A ring of 23 squares around 1/6 of a flux quantum

· · · A · ·
B C D E F ·
G H I J K L
M N ○ O P Q
R S T U V W

A flux f = 1/6 threads the hole ○, and the lettered unit squares are field-free, with Neumann walls. Bound the lowest eigenvalue λ₁ of the continuum magnetic Laplacian.

Bounds, including those on the difference between two levels, are rounded outwards (lower ones down, upper ones up). Gaps and that difference come from the printed bounds.

For an upper bound, let ψ have constant modulus, and let its phase change only across the strips from the hole to the outside: T of length 1; DI and MN of length 2; OPQ of length 3. They add like resistors, to Σ1/length = 7/3, so λ₁ ≤ (π/3)²/(23×7/3) ≤ 0.0205.

From below, split ψ into its means on the squares and a remainder, which costs at least π². That gives 1/λ₁ ≤ 1/a + 1/π², where a is the lowest level of the squares' graph Laplacian, with the phase π/3 on ST. Less 0.00831, that matrix has these Gaussian pivots:

square | neighbours | diagonal | pivot
A | E | 0.99169 | 0.992
B | C G | 1.99169 | 1.992
C | B D H | 2.99169 | 2.490
D | C E I | 2.99169 | 2.590
E | A D F J | 3.99169 | 2.597
F | E K | 1.99169 | 1.607
G | B H M | 2.99169 | 2.370
H | C G I N | 3.99169 | 2.869
I | D H J | 2.99169 | 2.002
J | E I K O | 3.99169 | 2.760
K | F J L P | 3.99169 | 2.739
L | K Q | 1.99169 | 1.627
M | G N R | 2.99169 | 2.419
N | H M S | 2.99169 | 1.839
O | J P U | 2.99169 | 2.504
P | K O Q V | 3.99169 | 2.936
Q | L P W | 2.99169 | 1.808
R | M S | 1.99169 | 1.418
S | N R T | 2.99169 | 1.249
T | S U | 1.99169 | 1.191
U | O T V | 2.99169 | 1.517
V | P U W | 2.99169 | 1.434
W | Q V | 1.99169 | 9.5×10⁻⁵

All 23 are positive, so a > 0.00831 and λ₁ ≥ 0.00830. On Crouzeix–Raviart triangles of diameter h:

h | edges | Liu's bound | linear Ritz | gap/Ritz | time
1 | 151 | 0.0089 | 0.0112 | 21% | 30 ms
1/2 | 578 | 0.00950 | 0.01039 | 8.6% | 60 ms
1/4 | 2260 | 0.00974 | 0.01010 | 3.6% | 0.1 s
1/8 | 8936 | 0.00984 | 0.00999 | 1.5% | 0.7 s

Given Liu's bound on a higher level, Lehmann–Goerisch with quartic elements encloses two.

f | graph bound | given | λ₁ | λ₂ | strips' bound
1/10 | 0.00301 | λ₃ ≥ 0.467 | 0.003615 to 0.003616 | 0.2343 to 0.2344 | 3π²/4025 ≤ 0.00736
1/6 | 0.00830 | λ₃ ≥ 0.483 | 0.009918 to 0.009920 | 0.2184 to 0.2185 | π²/483 ≤ 0.0205
1/5 | 0.0117 | λ₃ ≥ 0.492 | 0.01415 to 0.01416 | 0.2088 to 0.2089 | 12π²/4025 ≤ 0.0295
3/10 | 0.0255 | λ₃ ≥ 0.522 | 0.03045 to 0.03047 | 0.1772 to 0.1773 | 27π²/4025 ≤ 0.0663
2/5 | 0.0414 | λ₃ ≥ 0.548 | 0.04923 to 0.04924 | 0.1477 to 0.1478 | 48π²/4025 ≤ 0.118
9/20 | 0.0477 | λ₃ ≥ 0.556 | 0.05670 to 0.05671 | 0.1374 to 0.1375 | 243π²/16100 ≤ 0.149
1/2 | 0.0503 | λ₃ ≥ 0.559 | 0.05972 to 0.05973 | 0.1335 to 0.1336 | 3π²/161 ≤ 0.184

At f = 1/2 they avoid crossing by 0.0737 to 0.0739, and the lower quartic state has these probabilities, in percent and uncertified:

  ·   ·   · 7.0   ·   ·
4.2 4.6 5.5 6.4 6.8   ·
3.4 3.7 4.8 5.6 6.3 6.6
2.1 1.8   ○ 4.3 5.4 6.2
1.3 0.5 0.4 2.6 4.7 5.8